Random springs in a harmonic sodalite net: the zero-point energy

Atoms of mass 1 on the infinite sodalite net (the corners and edges of space-filling truncated octahedra) have one displacement x each. A site has 4 neighbours. A bond costs ½K(x_i − x_j)², with K = 1. Independently, with probability 3/4, each bond has its stiffness multiplied by 1/4.
Bound the quantum ground-state energy per atom, e, with ħ = 1.

Bounds and ranges, including those in percent, are rounded outwards (lower ends down, upper ends up). Gaps and other percentages come from the printed bounds.

Let ξ = 1 or 1/4 be the factor on a bond's stiffness, so that ξ_k = ⟨ξᵏ⟩ = 7/16, 19/64, 67/256, 259/1024, 1027/4096. With D the force-constant matrix in mass-weighted coordinates, e = ½ tr √D per atom. This is 0.96050 to 0.96058 if every ξ = 1, and 0.48025 to 0.48029 if every ξ = 1/4. It is jointly concave in the ξ's and, as a trace norm, jointly convex in their square roots. By Jensen's inequality, the uniform crystal with ξ = 7/16 gives e ≤ 0.6354, and that with ξ = 25/64 = ⟨√ξ⟩² gives e ≥ 0.6003. The latter is also the energy of two pure domains, up to rounding.

At most μ₀ = 1 mode per atom can have ω > 0. The moments μ_k = tr Dᵏ per atom are sums over closed walks on the springs. Staying on one has the weight K(1/m_i + 1/m_j), and stepping to another at the same atom ±K/m. Using one bond j times brings a factor ξ_j:
μ₁ = 4ξ₁ = 7/4
μ₂ = 8ξ₂ + 12ξ₁² = 299/64
μ₃ = 16ξ₃ + 72ξ₁ξ₂ + 24ξ₁³ = 7961/512
μ₄ = 32ξ₄ + 192ξ₁ξ₃ + 108ξ₂² + 312ξ₁²ξ₂ + 28ξ₁⁴ = 956031/16384
μ₅ = 64ξ₅ + 480ξ₁ξ₄ + 600ξ₂ξ₃ + 1080ξ₁²ξ₃ + 1200ξ₁ξ₂² + 760ξ₁³ξ₂ + 40ξ₁⁵ ≈ 235.6887

Now 2e sums ω over the modes, and μ_k sums ω²ᵏ. By Hölder's inequality, e ≤ ½√(μ₀μ₁) ≤ 0.6615 and e ≥ ½√(μ₁³/μ₂) ≥ 0.5355. Polynomials that are nonnegative for ω ≥ 0 and have no odd power beyond ω, summed over the modes, do better:
(ω − 1)²(ω − 2)²(ω² + 6ω + 11) = ω⁶ − 12ω⁴ + 75ω² − 108ω + 44 ≥ 0, so 216e ≤ 44μ₀ + 75μ₁ − 12μ₂ + μ₃, or e ≤ 0.6238.
ω(ω − 1)²(ω − 2)²(11ω³ + 66ω² + 139ω + 108) = 11ω⁸ − 114ω⁶ + 411ω⁴ − 740ω² + 432ω ≥ 0, so 864e ≥ 740μ₁ − 411μ₂ + 114μ₃ − 11μ₄, or e ≥ 0.5851.

Such polynomials with n double roots need the moments up to μ_2n, and the best roots are Gauss nodes. The moments are exact, from an expansion in the fluctuations of ξ with the listed number of terms.
n | μ_2n/μ_(2n−1) | terms | e ≥ | e ≤ | gap/upper bound | seconds from n − 1 to n
2 | 3.75 | 113 | 0.5932 | 0.6235 | 4.9% | 0.003
3 | 4.25 | 873 | 0.6071 | 0.6187 | 1.9% | 0.005
4 | 4.56 | 6458 | 0.6116 | 0.6172 | 0.91% | 0.02
5 | 4.78 | 46774 | 0.61391 | 0.61666 | 0.45% | 0.2
6 | 4.94 | 335018 | 0.61485 | 0.61645 | 0.26% | 2
7 | 5.08 | 2383030 | 0.61537 | 0.61634 | 0.16% | 16
In all, 0.61537 ≤ e ≤ 0.61634.

The random mixture lies 2.4% to 2.7% above two pure domains. At other probabilities, with n = 6:
probability | μ₁ | μ₂ | e ≥ | e ≤ | excess over domains
0.1 | 3.7 | 17.5175 | 0.91918 | 0.92000 | 0.72% to 0.83%
0.25 | 3.25 | 14.046875 | 0.85517 | 0.85616 | 1.7% to 1.9%
0.5 | 2.5 | 8.9375 | 0.74034 | 0.74167 | 2.7% to 3.0%
0.9 | 1.3 | 2.5175 | 0.53464 | 0.53613 | 1.1% to 1.5%